Casimir bounds for Ni₁₀ as a supertetrahedron

All 10 sites are Ni²⁺ (s = 1). H = Σ J Sᵢ·Sⱼ over 24 bonds (model values, cm⁻¹):
J = 12 on 1–5, 1–6, 1–7, 2–5, 2–8, 2–9, 3–6, 3–8, 3–10, 4–7, 4–9, 4–10
J = −4 on 5–6, 5–7, 5–8, 5–9, 6–7, 6–8, 6–10, 7–9, 7–10, 8–9, 8–10, 9–10
Bound E₀, the lowest of its 59,049 energies, by splitting H into solvable pieces.

Bounds are rounded outwards (lower ones down, upper ones up). Gaps, the slack and its shares come from the printed numbers.

If H is a sum of pieces, E₀ is at least the sum of their lowest eigenvalues. S(A) sums the spins on the sites A, so S(A)² = Σ s(s+1) + 2Σ Sᵢ·Sⱼ. Two such spins of sizes a and b, coupled to c (written a ⊗ b → c), have S(A)·S(B) = [c(c+1) − a(a+1) − b(b+1)]/2. Images are under the 24 symmetries generated by (2 3)(5 6)(9 10), (3 4)(6 7)(8 9) and (1 2)(6 8)(7 9).

Minimizing each bond, E₀ ≥ −12×12×1×(1 + 1) − 12×4×1×1 = −336. That would need S₁·S(5,6,7) = −3×2 = −6, below its minimum −4.

A star is a site with some of its neighbours. A linear program shares the couplings among stars:
  12 S₁·S(5,6,7) ≥ −12×1×(3 + 1) = −48; likewise S₂·S(5,8,9), S₃·S(6,8,10) and S₄·S(7,9,10)
  −4 S₅·S₆ ≥ −4×1×1 = −4; likewise S₅·S₇, S₅·S₈, S₅·S₉, S₆·S₇, S₆·S₈, S₆·S₁₀, S₇·S₉, S₇·S₁₀, S₈·S₉, S₈·S₁₀ and S₉·S₁₀
So E₀ ≥ −4×48 − 12×4 = −240. Triangles and tetrahedra such as S(1,5,6,7)² gain nothing. Bicliques such as S(5,10)·S(6,7,8,9) gain nothing.

Any state's mean energy bounds E₀ from above. A collinear state with 5…10 down satisfies every bond and gives −12×12 − 12×4 = −192. In a coupled state Sᵢ acts as gᵢS(A) (projection theorem), with g = 1 at first. Joining A to B adds the energy K times the product S(A)·S(B), where K = Σ J gᵢgⱼ over the bonds between them:
  Align S(3,4) to 2: g = 1/2.
  Align S(5,8,9) to 3: g = 1/3, inner bonds −3×4×1 = −12.
  Align S(6,7) to 2: g = 1/2, inner bonds −4×1 = −4.
  S₂ with S(5,8,9), 1 ⊗ 3 → 2: product (6 − 2 − 12)/2 = −4, K = 3×12×(1/3) = 12, energy −48; g scales by (2 − 4)/6 = −1/3 and 4/3.
  S(2,5,8,9) with S(6,7), 2 ⊗ 2 → 4: product (20 − 6 − 6)/2 = 4, K = −4×4×(4/9)×(1/2) = −32/9, energy −128/9; g scales by 1/2 and 1/2.
  S₁ with S(2,5…9), 1 ⊗ 4 → 3: product (12 − 2 − 20)/2 = −5, K = 12×(2/9) + 2×12×(1/4) = 26/3, energy −130/3; g scales by (2 − 5)/12 = −1/4 and 5/4.
  S(1,2,5…9) with S₁₀, 3 ⊗ 1 → 4: product (20 − 12 − 2)/2 = 3, K = −2×4×(5/16) − 2×4×(5/18) = −85/18, energy −85/6; g scales by (12 + 3)/20 = 3/4 and 1/4.
  S(1,2,5…10) with S(3,4), 4 ⊗ 2 → 2: product (6 − 20 − 6)/2 = −10, K = 2×12×(15/64)×(1/2) + 2×12×(5/24)×(1/2) + 2×12×(1/4)×(1/2) = 8.3125, energy −83.125.
So E₀ ≤ −12 − 4 − 48 − 128/9 − 130/3 − 85/6 − 83.125 = −15757/72, with S = 2.

method | certified E₀ | relative gap to −229.39
24 bonds | ≥ −336.00 | 46%
+ 358 stars | ≥ −240.00 | 4.6%
+ 24 triangles and tetrahedra | ≥ −240.00 | 4.6%
+ 66 bicliques | ≥ −240.00 | 4.6%
+ mixtures of S(A)², S(B)², S(A)·S(B) (0.1 s) | ≥ −240.00 | 4.6%
SDP, ⟨O†O⟩ ≥ 0 for O linear in the spins (5 moments, <0.1 s) | ≥ −384.01 | 67%
SDP, O quadratic (69 moments, 0.1 s) | ≥ −230.39 | 0.44%
collinear | ≤ −192.00 | 16%
coupled | ≤ −218.84 | 4.6%
matrix-product state (70 multiplets kept, S = 2, 1 s) | ≤ −229.39 | 0

Uncertified ⟨Sᵢ·Sⱼ⟩, averaged over images, in the matrix-product state (coupled state in brackets): −1.279 (−1.212) on 1–5, 0.941 (0.925) on 5–6. The last split's slack, −229.39 + 240 = 10.61, divides among its pieces by how far their means in that state (from unrounded correlations) exceed their minima:
piece | mean | minimum | share with images
12 S₁·S(5,6,7) | −46.05 | −48 | 74%
−4 S₅·S₆ | −3.766 | −4 | 26%